Certifying the spin gap of a C₉H₉ radical with one heptagon in the Pariser–Parr–Pople model

The molecule is C₉H₉, with the SMILES [CH2]C1=CC=CC=CC1=C. Its nine carbons, numbered in that order, have one π orbital each, and the nine bonds are 1–2–…–9 and 2–8. The Hamiltonian is H = −t Σ hᵢⱼ + U Σ nᵢ↑nᵢ↓ + Σ Vᵢⱼ(nᵢ − 1)(nⱼ − 1), where hᵢⱼ = Σσ (c†ᵢσ cⱼσ + h.c.) hops along a bond. Here t = 2.4 eV and U = 8 eV. The geometry is idealized as flat, with bonds of 1.4 Å, regular rings and radial bonds from the rings. The last sum has each pair of atoms once. At r Å apart, Vᵢⱼ is the screened form U/(2√(1 + 0.6117r²)) rounded to 0.01 eV, which at the shortest distances gives 2.70 eV at 1.40 Å, 1.90 eV at 2.37 Å and 1.81 eV at 2.52 Å.

For nine π electrons in this finite lattice model, E(S) is the lowest energy with total spin S. Which spin lies lowest, and by how much?

Bounds are rounded outwards (lower ones down, upper ones up). Gaps and percentages come from the rounded numbers.

The Hückel levels are −5.231, −3.572, −3.254, −1.145, 0, 1.770, 2.031, 4.372 and 5.029 eV, so nine free electrons leave an open shell, with one in the orbital at 0 eV. That level is spanned by |1⟩ − |3⟩ + |5⟩ − |7⟩ + |9⟩. The odd ring on atoms 2, 3, 4, 5, 6, 7 and 8 puts the graph outside Lieb's theorem. The table has the first four of the five possible spins.

S | multiplets | free electrons | E(S) ≤ (numerical eigenvector)
1/2 | 8,820 | −26.40 | −16.567
3/2 | 5,760 | −23.49 | −14.622
5/2 | 1,215 | −18.20 | −11.315
7/2 | 80 | −10.26 | −6.395

The trial states suggest Δ = E(3/2) − E(1/2) ≈ 1.945 eV, but a positive lower bound on Δ needs a lower bound on E(3/2) above −16.567 eV. We minimize ⟨H⟩ over moments for which ⟨A†B⟩ is a positive semidefinite matrix, and verify the dual solution in interval arithmetic. The sector enters as ⟨A†Z⟩ = 0 for Z = Σnᵢ − 9 and the total Sᶻ − S and S⁺, which annihilate a multiplet's top state. Moments are averaged over the symmetry (1↔9, 2↔8, 3↔7, 4↔6). Rung 0 draws A and B from 1, cᵢσ, nᵢ, nᵢ↑nᵢ↓, cᵢ↑cᵢ↓ and the spins Sᵢ, and each later rung adds a family, all together with adjoints, spin-rotated images and i ↔ j.

rung | added | moments | seconds | E(1/2) ≥ | E(3/2) ≥ | Δ ≥ | Δ ≤
0 | – | 263 and 263 | 0.4 | −26.367 | −23.356 | −6.789 | 11.745
1 | nᵢ↓cᵢ↑ on the 9 atoms | 375 and 375 | 0.5 | −18.640 | −16.768 | −0.201 | 4.018
2 | c†c and cc on all 36 pairs (the D, Q and G conditions) | 2811 and 2811 | 107 | −16.957 | −15.008 | 1.559 | 2.335
3 | Sᶻᵢcⱼ↑ + S⁻ᵢcⱼ↓ on the 9 bonds | 3077 and 3077 | 128 | −16.904 | −14.989 | 1.578 | 2.282
4 | nᵢcⱼ↑ on the 9 bonds | 3576 and 3576 | 133 | −16.879 | −14.965 | 1.602 | 2.257
5 | c†ⱼ↓cᵢ↑cᵢ↓ on the 9 bonds | 4264 and 4264 | 148 | −16.849 | −14.947 | 1.620 | 2.227

Rung 2 is the first to prove Δ > 0, and the last bracket is 31% as wide as the expected gap. For the other spins, rung 1 without the condition on S⁺ gives E(S) ≥ −13.038 eV for all S ≥ 5/2. So the ground state is a doublet, and these bounds put every other spin at least 1.620 eV higher. The differences of each rung's two lower bounds, 1.872, 1.949, 1.915, 1.914 and 1.902 eV from rung 1 on, are only estimates. At rung 1, a rotation-invariant mixture with only ⟨S²⟩ ≥ 15/4 has 202 moments and gives E(3/2) ≥ −18.904 eV, a loss of 2.136 eV. Keeping Sᶻ = 3/2 but dropping the condition on S⁺ gives −16.768 eV, with no loss at these digits.

Some uncertified moments at rung 5, beside the symmetry-averaged trial states', are:

moment | S = 1/2, optimum | S = 1/2, trial | S = 3/2, optimum | S = 3/2, trial
⟨Sᶻ₁⟩ | 0.127 | 0.114 | 0.372 | 0.355
⟨Sᶻ₂⟩ | −0.034 | −0.037 | 0.044 | 0.009
⟨Sᶻ₃⟩ | 0.144 | 0.160 | 0.155 | 0.161
⟨Sᶻ₄⟩ | −0.059 | −0.072 | 0.124 | 0.217
⟨Sᶻ₅⟩ | 0.145 | 0.170 | 0.110 | 0.016
⟨h₁₂⟩ | 1.369 | 1.435 | 0.837 | 0.940
⟨h₂₃⟩ | 0.910 | 0.870 | 1.051 | 1.282
⟨h₂₈⟩ | 0.687 | 0.646 | 0.899 | 0.660
⟨h₃₄⟩ | 1.239 | 1.274 | 0.979 | 0.714
⟨h₄₅⟩ | 1.108 | 1.101 | 1.078 | 1.175
electrons per orbital at −3.254 | 1.899 | 1.908 | 1.843 | 1.860
electrons per orbital at −1.145 | 1.738 | 1.776 | 1.067 | 1.064
electrons per orbital at 0.000 | 1.004 | 0.994 | 0.990 | 0.972
electrons per orbital at 1.770 | 0.202 | 0.182 | 0.635 | 0.943
electrons per orbital at 2.031 | 0.180 | 0.159 | 0.509 | 0.199

For the plain Hubbard model on the same graph, in units of t, the first rungs give these lower bounds on Δ.

model | E(1/2) ≤ | E(3/2) ≤ | difference | rung 1 | rung 2
Hubbard, U = 1t | −8.972 | −7.973 | 0.999 | 0.797 | 0.978
Hubbard, U = 2t | −7.305 | −6.471 | 0.834 | 0.348 | 0.723
Hubbard, U = 4t | −4.999 | −4.402 | 0.597 | −0.185 | 0.288